A band-filling lower bound for the Hubbard model on the kagome bilayer at n = 1

Spin-½ electrons move on an infinite two-dimensional lattice with sites A, B, C, D, E and F in each cell. Each cell's bonds, with the far end's cell offset in brackets, are of two types:
  α: A–B, A–C, B–C, D–E, D–F, E–F, B–A(1,0), E–D(1,0), C–A(0,1), F–D(0,1), B–C(1,−1), E–F(1,−1), with t = 1
  β (between the layers): A–D, B–E, C–F, with t = 0.7
Each site has five bonds.

  H = −Σ_bonds t T_ij + Σ_sites U d_i,

with T_ij = Σ_σ (c†_iσ c_jσ + h.c.), n_i = n_i↑ + n_i↓ and d_i = n_i↑ n_i↓. Here U = 4. There is n = 1 electron per site, and e is the ground-state energy per site. How well does Pauli's principle for the Hubbard operators bound e?

Bounds are rounded outwards (lower ones down, upper ones up). Gaps and percentages come from the printed numbers.

All sites are equivalent, so a ground state averaged over lattice symmetries and spin rotations has ⟨n_iσ⟩ = 1/2. Split c_σ into ξ_σ = c_σ(1 − n_−σ) and η_σ = c_σ n_−σ. Their mean anticommutators are 1/2 and 1/2, with no cross term. On a site Σ_σ η†η = 2d and ξ†η = 0, so for any μ and λ, H − μN is a quadratic form in (ξ, η). Each level ε of the hopping matrix gives it the block [[ε − μ, ε − λ], [ε − λ, ε − μ + 2]]. Since 0 ≤ A†A ≤ {A, A†} for any sum A of these operators, the matching block of occupations lies between 0 and diag(1/2, 1/2). Its least energy f is the sum of the negative eigenvalues of that diagonal matrix times the form's block. They solve E² − τE + D = 0, with τ the product's trace and D its determinant. With both spins,
  e ≥ μ + 2 avg f(ε),
where avg is the mean over the levels.

Let w sum the products of t over the walks of j steps from A to each site. By j:
    1: 1 on B(−1,0), C(0,−1), B, C; 0.7 on D. Σw² = 4.49.
    2: 4.49 on A; 1.4 on E(−1,0), F(0,−1), E, F; 1 on A(−1,0), B(−1,0), C(−1,0), B(−1,1), A(0,−1), B(0,−1), C(0,−1), B, C, A(0,1), C(1,−1), A(1,0). Σw² = 40.0001.
    3: 8.743 on D; 8.47 on 4 sites; 4 on A; 2.1 on 12 sites; 2 on 10 sites; 1 on 12 sites. Σw² ≈ 484.32.
    4: 40.0001 on A; 20.972 on 4 sites; 17.94 on 4 sites; 14.94 on 4 sites; 13.94 on 4 sites; 11.2 on D; 6 on A(−1,1), A(1,−1); 5.6 on 10 sites; 4 on 8 sites; 3 on 4 sites; 2.8 on 12 sites; 2 on A(−1,−1), A(1,1); 1 on 16 sites. Σw² ≈ 7109.9.
The moment M_j = avg ε^j is (−1)^j w at the start, and M_2j = Σw². These and longer walks give M_1 = 0, M_2 = 4.49, M_3 = −4, M_4 = 40.0001, M_5 = −79.6, M_6 ≈ 484.32, M_7 = −1435.014 and M_8 ≈ 7109.9. Numbers marked ≈ are rounded from exact fractions, which the later steps use.

A site's |t| add up to 4.7, so x = ε/4.7 lies in [−1, 1], and any polynomial p(x) ≤ f there gives a bound. It suffices that p ≤ 0, p ≤ τ and p² − τp + D ≥ 0, which exact root isolation confirms. The mean of x^j is M_j/4.7^j, shown rounded where it is long.
  μ = 0.8, λ = 0: τ = ε + 0.2, D = 0.1ε − 0.24, p = −2.355x² + 2.35x − 0.593, and 0.8 + 2(−0.593 − 2.355 × 0.20326) gives e ≥ −1.3434.
  μ = 1.1, λ = 0.1: τ = ε − 0.1, D = −0.25, p = 1.236x⁴ − 0.075x³ − 3.025x² + 2.474x − 0.664, and 1.1 + 2(−0.664 − 3.025 × 0.20326 − 0.075 × (−0.038527) + 1.236 × 0.081973) gives e ≥ −1.2494.
  μ = 1.2, λ = 0.2: τ = ε − 0.2, D = −0.25, p = −2.52x⁶ + 0.214x⁵ + 4.268x⁴ − 0.436x³ − 3.881x² + 2.658x − 0.654, and 1.2 + 2(−0.654 − 3.881 × 0.20326 − 0.436 × (−0.038527) + 4.268 × 0.081973 + 0.214 × (−0.034708) − 2.52 × 0.044931) gives e ≥ −1.1937.
For the last, with each entry rounded from its exact value:
ε | τ | D | roots | f | p
−4.7 | −4.900 | −0.250 | −4.950, 0.050 | −4.950 | −5.223
−3.525 | −3.725 | −0.250 | −3.791, 0.066 | −3.791 | −3.795
−2.35 | −2.550 | −0.250 | −2.645, 0.095 | −2.645 | −2.678
−1.175 | −1.375 | −0.250 | −1.538, 0.163 | −1.538 | −1.538
0 | −0.200 | −0.250 | −0.610, 0.410 | −0.610 | −0.654
1.175 | 0.975 | −0.250 | −0.211, 1.186 | −0.211 | −0.223
2.35 | 2.150 | −0.250 | −0.111, 2.261 | −0.111 | −0.116
3.525 | 3.325 | −0.250 | −0.074, 3.399 | −0.074 | −0.075
4.7 | 4.500 | −0.250 | −0.055, 4.555 | −0.055 | −0.351

Upper bounds come from trial states. Uncorrelated sites, filled at random so as to minimize just the on-site terms, have energy 0. A Hartree–Fock state with no appreciable local spins and about equal densities on all sites gives e ≤ −0.7979. Separate strips holding 11/15 of the bonds, in matrix-product states of bond dimension 50, give e ≤ −0.7122. A gap is the distance from a lower bound to −0.7979, relative to the energy 0.7979 gained over the uncorrelated sites.

Higher degrees use longer walks:
highest degree allowed | μ | λ | lower bound | gap | seconds
2 | 0.8 | 0 | −1.3434 | 68% | 0.3
4 | 1.1 | 0.1 | −1.2494 | 57% | 0.3
6 | 1.2 | 0.2 | −1.1937 | 50% | 0.2
8 | 1.35 | 0.37 | −1.1585 | 45% | 0.3
12 | 1.23 | 0.34 | −1.1552 | 45% | 0.7
16 | 1.28 | 0.35 | −1.1541 | 45% | 1
24 | 1.31 | 0.35 | −1.1536 | 45% | 2

Bounding the two parts of H separately gives −1.8077 for the free band (at degree 24) and 0 for the on-site term, a gap of 127%. The table's last row closes 65% of that. With λ = μ, so that no multiple of ξ†η = 0 is added to H − μ Σ c†c, degree 24 gives −1.4294 in place of −1.1536.

Anderson's bound instead spreads one cell of H − μN over equivalent terms of an operator h on the sites A01 B01 C01 E01 C10 A11, numbered from 1, and takes its lowest level over all particle numbers. Sites are named by position, so B10 is site B of cell (1,0). The best weights, at μ = 2.25, round to
  h = −11.22(T_12 + T_23 + T_25 + T_26)/4 − 0.78(T_13 + T_56)/2 − 2.1 T_24 + 5.64(d_1 + d_3 + d_5 + d_6)/4 + 18.37 d_2 − 0.01 d_4 − 3.9(n_1 + n_3 + n_5 + n_6)/4 − 9.7 n_2 + 0.1 n_4.
With 0, 1, 2, … electrons the lowest levels are about 0.00, −12.80, −19.12, −20.34, −21.33, −21.420, −21.452, −21.40, −21.31, −20.62, −19.92, −14.74, −3.00. The proved minimum gives e ≥ [−21.4520 + 2.25 × 6]/6 ≥ −1.3254. A separate certificate, not shown, has less rounded coefficients, and its own minimum over all particle numbers gives −1.3248.
Below, U varies, and new upper bounds are from mean-field states.
U | separate parts | degree 24 | cluster | upper bound
1 | −1.8077 | −1.5873 | −1.8837 | −1.5479
2 | −1.8077 | −1.4142 | −1.6771 | −1.2979
4 | −1.8077 | −1.1536 | −1.3248 | −0.7979
8 | −1.8077 | −0.8231 | −0.8229 | −0.4197
16 | −1.8077 | −0.5019 | −0.3844 | −0.2158
The cluster beats the degree-24 bound at U = 8 and 16.

Result: −1.1536 ≤ e ≤ −0.7979, a gap of 45%. The lower bound comes from band filling at degree 24, by a separate certificate that is not shown.